Blume–Capel model on the square lattice, with J₁, J₂, h and D

The infinite square lattice consists of the integer points (x, y), with metric R² = x² + y². Each site has a spin S = 0 or ±1, and H = Σ J SᵢSⱼ + Σ D Sᵢ² − Σ h Sᵢ, counting each pair once, with couplings labelled by symmetry class.

class | R² | example | pairs per site
1 | 1 | (0,0) to (1,0) | 2
2 | 2 | (0,0) to (1,1) | 2

Bound the ground-state energy per site, E₀, for (J₁, J₂, h, D) = (3, 1, 1, 1), (3, 1, 10, −1), (5, 3, 15, 7), (3, 1, 16, 2), (−3, 3, 5, 2), (5, 2, 12, 1) and (5, 3, 12, 1).

With spatial averages M = ⟨S⟩, Q = ⟨S²⟩ and C = ⟨SᵢSⱼ⟩, the energy per site is E = 2J₁C₁ + 2J₂C₂ − hM + DQ. An inequality that holds in every state of a small cluster can be averaged over all the cluster's symmetry images. That makes it a linear constraint on these moments in any configuration, periodic or not. Below, a, b, c, … are the values on a cluster's sites, in order, and brackets give the classes of their pairs. Each step adds a constraint that the last optimum violates, and minimizes E again. The steps were picked from a wider search, with the final certificate known.

For (3, 1, 1, 1), E = −M + Q + 6C₁ + 2C₂. Term by term, E ≥ −9 at the moments (M, Q, C₁, C₂) = (1, 0, −1, −1).
On the site a (0,0), the integer N = a has ⟨N⟩ = M and ⟨N²⟩ = Q, so N(N−1) ≥ 0 gives L₁ = −M + Q ≥ 0. It was −1 at the last optimum; now linear programming gives E ≥ −8 at (1, 1, −1, −1).
On (0,0), (1,0) [in class 1], (a+b)(a+b−1) ≥ 0 gives L₂ = −M + Q + C₁ ≥ 0. It was −1; now E ≥ −7 at (0, 1, −1, −1).
On the right triangle a (0,0), b (1,0), c (0,1) [ab, ac in class 1; bc in 2], (3a+2b+2c)(3a+2b+2c−1) ≥ 0 gives L₃ = −7M + 17Q + 24C₁ + 8C₂ ≥ 0. It was −15; now E ≥ −4 at (−1, 1, −1, 0).
On the sites of L₃, (3a+2b+2c)(3a+2b+2c+1) ≥ 0 gives L₄ = 7M + 17Q + 24C₁ + 8C₂ ≥ 0. It was −14; now E ≥ −13/4 at (0, 1, −1, 7/8).
On the sites of L₃, ab + ac + bc ≥ −1 in all 3³ states, so L₅ = 1 + 2C₁ + C₂ ≥ 0. It was −1/8; now E ≥ −3 at (0, 1, −1, 1).
The certificate is E + 3 = L₂ + 2L₅ + (1 + C₁), in which no term is negative. From above, a search of periodic cells suggests S = −1 where x + y ≡ 0 mod 2; otherwise S = +1 (2-site √2×√2 cell). Per cell SᵢSⱼ sums to −4 over 4 and 4 over 4 pairs, which matches the optimum, so E₀ = −3.
Relative to the ordering energy (a uniformly random configuration’s energy minus this one’s), 2/3 + 3 = 11/3, the gap went 164%, 136%, 109%, 27%, 6.8%, 0, and dropping one constraint reopens it to 3.9% (L₂) or 6.8% (L₅). The simpler choice of S = 0 everywhere has moments (0, 0, 0, 0), so the certificate's nonzero terms are L₅ = 1 and 1 + C₁ = 1, and it lies 2·1 + 1 = 3 above the lower bound.

For (3, 1, 10, −1), E = −10M − Q + 6C₁ + 2C₂. With L₁ to L₅, E ≥ −13 at (1, 1, 0, −1).
On the sites of L₂, (a+b−1)(a+b−2) ≥ 0 gives L₆ = 1 − 3M + Q + C₁ ≥ 0. It was −1; now E ≥ −29/3 at (2/3, 1, 0, −1).
On (0,0), (1,1) [in class 2], (a+b)(a+b−1) ≥ 0 gives L₇ = −M + Q + C₂ ≥ 0. It was −2/3; now E ≥ −65/7 at (4/7, 1, −2/7, −3/7).
On the sites of L₂, −a − b + ab ≥ −1 in all 3² states, so L₈ = 1 − 2M + C₁ ≥ 0. It was −3/7; now E ≥ −37/5 at (2/5, 1, −1/5, −3/5).
On the sites of L₃, (a+b+c)(a+b+c−1) ≥ 0 gives L₉ = −3M + 3Q + 4C₁ + 2C₂ ≥ 0. It was −1/5; now E ≥ −51/7 at (3/7, 1, −1/7, −4/7).
On the sites of L₇, −a − b + ab ≥ −1 in all 3² states, so L₁₀ = 1 − 2M + C₂ ≥ 0. It was −3/7; now E ≥ −7 at (1/3, 1, −1/3, −1/3).
On the square a (0,0), b (1,0), c (0,1), d (1,1) [ab, ac, bd, cd in 1; ad, bc in 2], N = a+b+c+d has ⟨N⟩ = 4M and ⟨N²⟩ = 4Q + 8C₁ + 4C₂, so (N−1)(N−2) ≥ 0 gives L₁₁ = 1 − 6M + 2Q + 4C₁ + 2C₂ ≥ 0. It was −1; now E ≥ −6 at (1/2, 1, 0, 0).
The certificate is E + 6 = 2L₈ + L₁₁ + 3(1 − Q). Take S = −1 at (0,0); otherwise S = +1, with periods (2,0), (0,2) (4-site 2×2 cell). Per cell SᵢSⱼ sums to 0 over 8 and 0 over 8 pairs, which matches the optimum, so E₀ = −6.
Relative to the ordering energy, −2/3 + 6 = 16/3, the gap went 131%, 69%, 62%, 26%, 24%, 19%, 0, and dropping one constraint reopens it to 19% (L₈) or 19% (L₁₁). For general couplings the multipliers are (2h − 2J₁ − 8J₂)/3 on L₈, (2J₂ + h − 4J₁)/3 on L₁₀, (4J₁ + 4J₂ − h)/6 on L₁₁ and (4J₁ + 4J₂ − h − 3D)/3 on (1 − Q). Varying h alone, the proof holds for 10 ≤ h ≤ 16. Above 16 the structure is beaten by S = +1 everywhere, with moments (1, 1, 1, 1).

For (5, 3, 15, 7), E = −15M + 7Q + 10C₁ + 6C₂. With L₁ to L₁₁, E ≥ −2 at (1/4, 1/4, 0, 0).
The certificate is E + 2 = (2/3)L₂ + (4/3)L₇ + (1/3)L₉ + 2L₁₁. Take S = +1 at (0,0); otherwise S = 0, with periods (2,0), (0,2) (4-site 2×2 cell). Per cell SᵢSⱼ sums to 0 over 8 and 0 over 8 pairs, which matches the optimum, so E₀ = −2.
Relative to the ordering energy, 14/3 + 2 = 20/3, dropping one constraint reopens the gap to 7.5% (L₇), 1.5% (L₉) or 30% (L₁₁). Dropping just L₂ costs nothing. As M = 1/4 − (1/3)L₂ − (1/6)L₇ + (1/3)L₉ − (1/4)L₁₁, any configuration within ε of E₀ has 1/4 − (1/2)ε ≤ M ≤ 1/4 + ε.

For (3, 1, 16, 2), E = −16M + 2Q + 6C₁ + 2C₂. With L₁ to L₁₁, E ≥ −27/4 at (5/8, 5/8, 1/4, 1/4).
On the sites of L₁₁, N = a+b+c+d has ⟨N⟩ = 4M and ⟨N²⟩ = 4Q + 8C₁ + 4C₂, so (N−2)(N−3) ≥ 0 gives L₁₂ = 3 − 10M + 2Q + 4C₁ + 2C₂ ≥ 0. It was −1/2; now E ≥ −13/2 at (3/4, 3/4, 1/2, 1/2).
The certificate is E + 13/2 = L₁ + 4L₈ + L₁₀ + (1/2)L₁₂. Take S = 0 at (0,0); otherwise S = +1, with periods (2,0), (0,2) (4-site 2×2 cell). Per cell SᵢSⱼ sums to 4 over 8 and 4 over 8 pairs, which matches the optimum, so E₀ = −13/2.
Relative to the ordering energy, 4/3 + 13/2 = 47/6, the gap went 3.2%, 0, and dropping one constraint reopens it to 6.4% (L₈), 6.4% (L₁₀) or 3.2% (L₁₂). Dropping just L₁ costs nothing. For general couplings the multipliers are (h + D − 4J₁ − 4J₂)/2 on L₁, h − 2J₁ − 4J₂ − D on L₈, (h − 4J₁ − D)/2 on L₁₀ and (4J₁ + 4J₂ − h + D)/4 on L₁₂. Varying h alone, the proof holds for 14 ≤ h ≤ 18. Below 14 the structure is beaten by S = +1 where x + y ≡ 0 mod 2; otherwise S = 0 (2-site √2×√2 cell), with moments (1/2, 1/2, 0, 1/2). Above 18 it is beaten by S = +1 everywhere, with moments (1, 1, 1, 1).

For (−3, 3, 5, 2), E = −5M + 2Q − 6C₁ + 6C₂. With L₁ to L₁₂, E ≥ −10 at (0, 1, 1, −1).
On the sites of L₃, (b+c−a)(b+c−a−1) ≥ 0 gives L₁₃ = −M + 3Q − 4C₁ + 2C₂ ≥ 0. It was −3; now E ≥ −11/2 at (0, 1, 1/4, −1).
On the sites of L₃, (2b+2c−a)(2b+2c−a−1) ≥ 0 gives L₁₄ = −3M + 9Q − 8C₁ + 8C₂ ≥ 0. It was −1; now E ≥ −36/7 at (1/7, 1, 5/14, −5/7).
On the sites of L₃, −ab − ac + bc ≥ −1 in all 3³ states, so L₁₅ = 1 − 2C₁ + C₂ ≥ 0. It was −3/7; now E ≥ −17/4 at (1/4, 3/4, 1/4, −1/2).
On the sites of L₁₁, N = a−b−c+d has ⟨N⟩ = 0 and ⟨N²⟩ = 4Q − 8C₁ + 4C₂, so N(N−1) ≥ 0 gives L₁₆ = Q − 2C₁ + C₂ ≥ 0. It was −1/4; now E ≥ −4 at (0, 1, 0, −1).
The certificate is E + 4 = (5/2)L₁₀ + 3L₁₆ + (1 − Q) + (1/2)(1 + C₂). Take S = −1 where y ≡ 0 mod 2; otherwise S = +1 (2-site cell). Per cell SᵢSⱼ sums to 0 over 4 and −4 over 4 pairs, which matches the optimum, so E₀ = −4.
Relative to the ordering energy, 4/3 + 4 = 16/3, the gap went 113%, 28%, 21%, 4.7%, 0, and dropping one constraint reopens it to 19% (L₁₀) or 4.7% (L₁₆). The simpler choice of S = +1 everywhere has moments (1, 1, 1, 1), so the certificate's nonzero term is 1 + C₂ = 2, and it lies (1/2)·2 = 1 above the lower bound.

For (5, 2, 12, 1), E = −12M + Q + 10C₁ + 4C₂. With L₁ to L₁₆, E ≥ −19/3 at (1/6, 1, −2/3, 1/3).
On the square a (0,0), b (1,0), c (0,1), d (1,1), add these lines, whose means follow the arrows:
  −(a + b + c + d) → −4M
  ab + ac + bd + cd → 4C₁
  ad + bc → 2C₂
Over 3⁴ states the least sum is −2, so L₁₇ = 1 − 2M + 2C₁ + C₂ ≥ 0. It was −1/3; now E ≥ −21/4 at (1/4, 3/4, −1/2, 1/2).
The certificate is E + 21/4 = (1/2)L₂ + (3/2)L₈ + (1/4)L₁₁ + (7/2)L₁₇. Take S = −1 at (0,0); S = 0 at (1,1); otherwise S = +1, with periods (2,0), (0,2) (4-site 2×2 cell). Per cell SᵢSⱼ sums to −4 over 8 and 4 over 8 pairs, which matches the optimum, so E₀ = −21/4.
Relative to the ordering energy, 2/3 + 21/4 = 71/12, the gap went 18%, 0, and dropping one constraint reopens it to 1.2% (L₂), 13% (L₈), 2.1% (L₁₁) or 18% (L₁₇). As M = 1/4 + (1/2)L₂ − (1/2)L₈ − (1/4)L₁₁ + (1/2)L₁₇, any configuration within ε of E₀ has 1/4 − ε ≤ M ≤ 1/4 + ε.

For (5, 3, 12, 1), E = −12M + Q + 10C₁ + 6C₂. With L₁ to L₁₇, E ≥ −21/4 at (1/4, 3/4, 0, −1/2).
The certificate is E + 21/4 = (1/2)L₇ + (1/2)L₁₀ + (1/4)L₁₁ + (9/2)L₁₇. Take S = −1 at (0,0); S = 0 at (0,1); otherwise S = +1, with periods (2,0), (0,2) (4-site 2×2 cell). Per cell SᵢSⱼ sums to 0 over 8 and −4 over 8 pairs, which matches the optimum, so E₀ = −21/4.
Relative to the ordering energy, 2/3 + 21/4 = 71/12, dropping one constraint reopens the gap to 1.4% (L₇), 4.2% (L₁₀), 2.1% (L₁₁) or 24% (L₁₇). For general couplings the multipliers are (4J₂ − h + D)/2 on L₇, (h − 2J₁ − D)/2 on L₁₀, (h + D − 4J₂)/4 on L₁₁ and (2J₁ + 4J₂ − h − D)/2 on L₁₇. Varying h alone, the proof holds for 11 ≤ h ≤ 13. Below 11 the structure is beaten by S = −1 where y ≡ 0 mod 2; otherwise S = +1 (2-site cell), with moments (0, 1, 0, −1). Above 13 it is beaten by S = −1 at (0,0); otherwise S = +1, with periods (2,0), (0,2) (4-site 2×2 cell), with moments (1/2, 1, 0, 0).

The searches whose results were kept took 0.3 s.